Testing eight moments of three qubits

X, Y, Z are Pauli matrices. Does any state have these means?
  (a) ⟨X₁X₂⟩ = 0, ⟨Z₁X₂⟩ = −0.2, ⟨Z₂X₃⟩ = 0.4, ⟨X₁X₂Z₃⟩ = 0, ⟨X₁Y₂Y₃⟩ = 0.4, ⟨Y₁Z₂Y₃⟩ = 0.4, ⟨Z₁X₂Z₃⟩ = −0.8, ⟨Z₁Y₂Y₃⟩ = −0.4
  (b) ⟨X₁X₂⟩ = 0, ⟨Z₁X₂⟩ = −0.6, ⟨Z₂X₃⟩ = 0.5, ⟨X₁X₂Z₃⟩ = 0.4, ⟨X₁Y₂Y₃⟩ = 0, ⟨Y₁Z₂Y₃⟩ = 0.4, ⟨Z₁X₂Z₃⟩ = −0.3, ⟨Z₁Y₂Y₃⟩ = 0.3
  (c) ⟨X₁X₂⟩ = 0.4, ⟨Z₁X₂⟩ = −0.3, ⟨Z₂X₃⟩ = −0.1, ⟨X₁X₂Z₃⟩ = −0.4, ⟨X₁Y₂Y₃⟩ = 0.3, ⟨Y₁Z₂Y₃⟩ = −0.3, ⟨Z₁X₂Z₃⟩ = 0.5, ⟨Z₁Y₂Y₃⟩ = −0.1
  (d) ⟨X₁X₂⟩ = 0.8, ⟨Z₁X₂⟩ = 0.5, ⟨Z₂X₃⟩ = −0.1, ⟨X₁X₂Z₃⟩ = −0.8, ⟨X₁Y₂Y₃⟩ = 0.1, ⟨Y₁Z₂Y₃⟩ = −0.1, ⟨Z₁X₂Z₃⟩ = −0.3, ⟨Z₁Y₂Y₃⟩ = −0.1

(a) For A = x₁·X₁Z₂ + x₂·Z₁Z₂ + x₃·Y₁Y₂ + x₄·iY₂Z₃ + x₅·iX₂Y₃ with real x, every state has ⟨A†A⟩ = xᵀMx ≥ 0. Here Mᵢⱼ is the real part of ⟨Oᵢ†Oⱼ⟩, for the operators O in A:
  M₁₁ = 1; M₁₂ = 0; M₁₃ = ⟨Z₁X₂⟩; M₁₄ = ⟨X₁X₂Z₃⟩; M₁₅ = −⟨X₁Y₂Y₃⟩
  M₂₂ = 1; M₂₃ = −⟨X₁X₂⟩; M₂₄ = ⟨Z₁X₂Z₃⟩; M₂₅ = −⟨Z₁Y₂Y₃⟩
  M₃₃ = 1; M₃₄ = 0; M₃₅ = ⟨Y₁Z₂Y₃⟩
  M₄₄ = 1; M₄₅ = −⟨Z₂X₃⟩
  M₅₅ = 1
With the given numbers, M = [[1, 0, −0.2, 0, −0.4], [0, 1, 0, −0.8, 0.4], [−0.2, 0, 1, 0, 0.4], [0, −0.8, 0, 1, −0.4], [−0.4, 0.4, 0.4, −0.4, 1]]. No principal 2 × 2 minor is negative. Completing squares,
  5xᵀMx = (1/5)(5x₁ − x₃ − 2x₅)² + (8/15)(3x₃ + x₅)² + (1/5)(5x₂ − 4x₄ + 2x₅)² + (1/45)(9x₄ − 2x₅)² + (25/9)x₅².

No square has a negative coefficient, which proves nothing by itself. But the means are those of 2|↑↑↑⟩ − 2|↑↓↑⟩ − |↓↑↑⟩ − 3|↓↑↓⟩ − |↓↓↑⟩ + |↓↓↓⟩ (with Z = 1 on ↑), of squared norm 20.

(b) With the given numbers, M = [[1, 0, −0.6, 0.4, 0], [0, 1, 0, −0.3, −0.3], [−0.6, 0, 1, 0, 0.4], [0.4, −0.3, 0, 1, −0.5], [0, −0.3, 0.4, −0.5, 1]]. Completing squares,
  10xᵀMx = (2/5)(5x₁ − 3x₃ + 2x₄)² + (1/10)(8x₃ + 3x₄ + 5x₅)² + (1/10)(10x₂ − 3x₄ − 3x₅)² + (1/165)(33x₄ − 37x₅)² − (56/33)x₅².

The squared forms are independent, so a negative coefficient makes xᵀMx negative for some x, and no state has these means. For example, A = 2X₁Z₂ − Z₁Z₂ + 2Y₁Y₂ − 2iY₂Z₃ − 2iX₂Y₃ demands 17 + 8⟨Z₁X₂⟩ − 8⟨X₁X₂Z₃⟩ + 8⟨X₁Y₂Y₃⟩ + 4⟨X₁X₂⟩ + 4⟨Z₁X₂Z₃⟩ − 4⟨Z₁Y₂Y₃⟩ − 8⟨Y₁Z₂Y₃⟩ − 8⟨Z₂X₃⟩ ≥ 0, but 17 + 8·(−0.6) − 8·0.4 + 4·(−0.3) − 4·0.3 − 8·0.4 − 8·0.5 = −0.6.

(c) With the given numbers, M = [[1, 0, −0.3, −0.4, −0.3], [0, 1, −0.4, 0.5, 0.1], [−0.3, −0.4, 1, 0, −0.3], [−0.4, 0.5, 0, 1, 0.1], [−0.3, 0.1, −0.3, 0.1, 1]]. Completing squares,
  10xᵀMx = (1/10)(10x₁ − 3x₃ − 4x₄ − 3x₅)² + (1/10)(10x₂ − 4x₃ + 5x₄ + x₅)² + (1/590)(8x₃ + 59x₄ − 7x₅)² + (49/52510)(89x₃ − 41x₅)² + (654/89)x₅².

The means pass, and are those of |↑↑↓⟩ − 4|↑↓↓⟩ + |↓↑↑⟩ − |↓↑↓⟩ − |↓↓↑⟩, of squared norm 20.

(d) With the given numbers, M = [[1, 0, 0.5, −0.8, −0.1], [0, 1, −0.8, −0.3, 0.1], [0.5, −0.8, 1, 0, −0.1], [−0.8, −0.3, 0, 1, 0.1], [−0.1, 0.1, −0.1, 0.1, 1]]. Completing squares,
  10xᵀMx = (1/10)(10x₁ + 5x₃ − 8x₄ − x₅)² + (1/10)(10x₂ − 8x₃ − 3x₄ + x₅)² + (1/110)(11x₃ + 16x₄ + 3x₅)² + (1/4510)(41x₄ + 7x₅)² + (398/41)x₅².

The means pass, and are those of |↑↑↑⟩ + 2|↑↑↓⟩ + |↑↓↑⟩ + 3|↑↓↓⟩ + 2|↓↑↓⟩ + |↓↓↓⟩, of squared norm 20.